Consistent marginals for the spin-1 XY J₁–J₂ chain

Each site n ∈ ℤ has a spin Sₙ of length 1 (ħ = 1), and

H = Σₙ [−SˣₙSˣₙ₊₁ − 0.5 (SʸₙSʸₙ₊₁ + SˣₙSˣₙ₊₂) − 0.25 SʸₙSʸₙ₊₂].

Bound the ground-state energy per site, e, by requiring a cluster's density matrix to look translation invariant.

Gaps and percentages come from the printed, rounded numbers, unless stated otherwise.

On S₁…S₄, sharing each term equally among its copies gives

K = −(1/3) (Sˣ₁Sˣ₂ + Sˣ₂Sˣ₃ + Sˣ₃Sˣ₄) − (1/6) (Sʸ₁Sʸ₂ + Sʸ₂Sʸ₃ + Sʸ₃Sʸ₄) − (1/4) (Sˣ₁Sˣ₃ + Sˣ₂Sˣ₄) − (1/8) (Sʸ₁Sʸ₃ + Sʸ₂Sʸ₄),

whose translates add up to H. The sectors of K begin at −1.528991 for even parity of the number of steps down from all spins up and −1.527 for odd. So e ≥ −1.52900 (bounds are verified and rounded outwards). Averaged over translations, the true state has the same reduced density matrix (marginal) on S₁S₂S₃ and S₂S₃S₄, and minimizing ⟨K⟩ under that condition raises the bound to −1.52568. To see what matters, each row below requires one more operator to have the same mean on all its copies in the cluster. Each was picked for its gain and simplicity, from up to 13 tried at that step.

operator | copies' means in the previous optimal density matrix | e ≥ | part of the full gain so far | lost if only this row is dropped (from unrounded values)
SˣₙSˣₙ₊₁ | 0.976, 0.969, 0.976 | −1.52620 | 84% | 94%
(Sᶻₙ)² | 0.476, 0.498, 0.498, 0.476 | −1.52577 | 97% | 4%
(Sᶻₙ)²(Sᶻₙ₊₁)² | 0.248, 0.251, 0.248 | −1.52574 | 98% | 1%

The multipliers of these conditions add terms that cancel between translates. Rounded, they give the certificate

K′ = 0.05 Sˣ₁Sˣ₂ − 1.1 Sˣ₂Sˣ₃ + 0.05 Sˣ₃Sˣ₄ − 0.17 Sʸ₁Sʸ₂ − 0.16 Sʸ₂Sʸ₃ − 0.17 Sʸ₃Sʸ₄ − 0.25 Sˣ₁Sˣ₃ − 0.25 Sˣ₂Sˣ₄ − 0.125 Sʸ₁Sʸ₃ − 0.125 Sʸ₂Sʸ₄ − 0.01 (Sᶻ₁)² + 0.01 (Sᶻ₂)² + 0.01 (Sᶻ₃)² − 0.01 (Sᶻ₄)² − 0.01 (Sᶻ₁)²(Sᶻ₂)² + 0.02 (Sᶻ₂)²(Sᶻ₃)² − 0.01 (Sᶻ₃)²(Sᶻ₄)².

The sectors of K′ begin at −1.525745 for even parity and −1.524 for odd. So e ≥ −1.52575. The last row's −1.52574 uses the multipliers before rounding, and the full −1.52568 uses all the conditions, in separate certificates.

On S₁…S₅, equal shares give −1.52447, and equal marginals on S₁…S₄ and S₂…S₅ give −1.51961.

operator | copies' means in the previous optimal density matrix | e ≥ | part of the full gain so far | lost if only this row is dropped (from unrounded values)
SˣₙSˣₙ₊₁ | 0.983, 0.977, 0.977, 0.983 | −1.52210 | 49% | 25%
SʸₙSʸₙ₊₁ | 0.095, 0.059, 0.059, 0.095 | −1.52053 | 81% | 7%
(Sᶻₙ)² | 0.468, 0.496, 0.500, 0.496, 0.468 | −1.52023 | 87% | 17%
SᶻₙSᶻₙ₊₁ | −0.057, −0.055, −0.055, −0.057 | −1.51970 | 98% | 11%

Rounded, the multipliers of these conditions give

K″ = −0.1 Sˣ₁Sˣ₂ − 0.44 Sˣ₂Sˣ₃ − 0.42 Sˣ₃Sˣ₄ − 0.04 Sˣ₄Sˣ₅ − 0.38 Sʸ₁Sʸ₂ + 0.1 Sʸ₂Sʸ₃ + 0.1 Sʸ₃Sʸ₄ − 0.32 Sʸ₄Sʸ₅ − 0.16 Sˣ₁Sˣ₃ − 0.18 Sˣ₂Sˣ₄ − 0.16 Sˣ₃Sˣ₅ − 0.08 Sʸ₁Sʸ₃ − 0.09 Sʸ₂Sʸ₄ − 0.08 Sʸ₃Sʸ₅ − 0.04 (Sᶻ₁)² + 0.08 (Sᶻ₃)² − 0.04 (Sᶻ₅)² − 0.28 Sᶻ₁Sᶻ₂ + 0.26 Sᶻ₂Sᶻ₃ + 0.26 Sᶻ₃Sᶻ₄ − 0.24 Sᶻ₄Sᶻ₅.

The sectors of K″ begin at −1.5196488 for even parity and −1.5198401 for odd. So e ≥ −1.51985. The last row's −1.51970 uses the multipliers before rounding, and the full −1.51961 uses all the conditions, in separate certificates.

Matrix-product states of bond dimension χ give e ≤ −1.5174 (χ = 2) and −1.5179 (χ = 4 to 32). The best product state found has −1.5000, so the correlation energy is about 0.0179. The table's three lower bounds impose no condition, equal means for the terms of H, and equal marginals. The gap from the third to −1.5179 is given relative to the correlation energy.

cluster | states | no condition | terms of H | marginals | gap | time
S₁S₂S₃ | 27 | −1.548 | −1.548 | −1.548 | 168% | 0.02 s
S₁…S₄ | 81 | −1.52900 | −1.5262 | −1.52568 | 43% | 0.04 s
S₁…S₅ | 243 | −1.52447 | −1.5201 | −1.51961 | 9.6% | 1 s

Hence −1.51961 ≤ e ≤ −1.5179. The lower bound comes from the marginals on S₁…S₅, by a separate certificate that is not printed. On S₁…S₅, operators outside H close 22% of the gap left at −1.5201.

uncertified mean | optimum on 4 spins | on 5 | trial state
SˣₙSˣₙ₊₁ | 0.975 | 0.983 | 0.986
SʸₙSʸₙ₊₁ | 0.085 | 0.070 | 0.062
SˣₙSˣₙ₊₂ | 0.975 | 0.980 | 0.984
SʸₙSʸₙ₊₂ | 0.085 | 0.047 | 0.034
(Sᶻₙ)² | 0.495 | 0.497 | 0.497
(Sᶻₙ)²(Sᶻₙ₊₁)² | 0.248 | 0.249 | 0.249

The optimum has entropy under 0.01 bits on S₁…S₄ but 1.10 on S₁S₂S₃, a drop that no translation-invariant state can have. On S₁…S₅ the drop is 1.1 bits.

With coefficient g on O = SʸₙSʸₙ₊₂, equal marginals within S₁…S₄ and freshly optimized trial states with χ ≤ 16 give:

g | e ≥ | e ≤ | product state | gap | ⟨O⟩ at the optimum | in the trial state
−0.125 | −1.5174 | −1.5145 | −1.5000 | 20% | 0.049 | 0.021
−0.25 | −1.52568 | −1.5179 | −1.5000 | 43% | 0.085 | 0.034
−0.375 | −1.539 | −1.523 | −1.500 | 70% | 0.128 | 0.049
−0.5 | −1.559 | −1.530 | −1.500 | 97% | 0.183 | 0.066
−0.75 | −1.623 | −1.551 | −1.500 | 141% | 0.345 | 0.111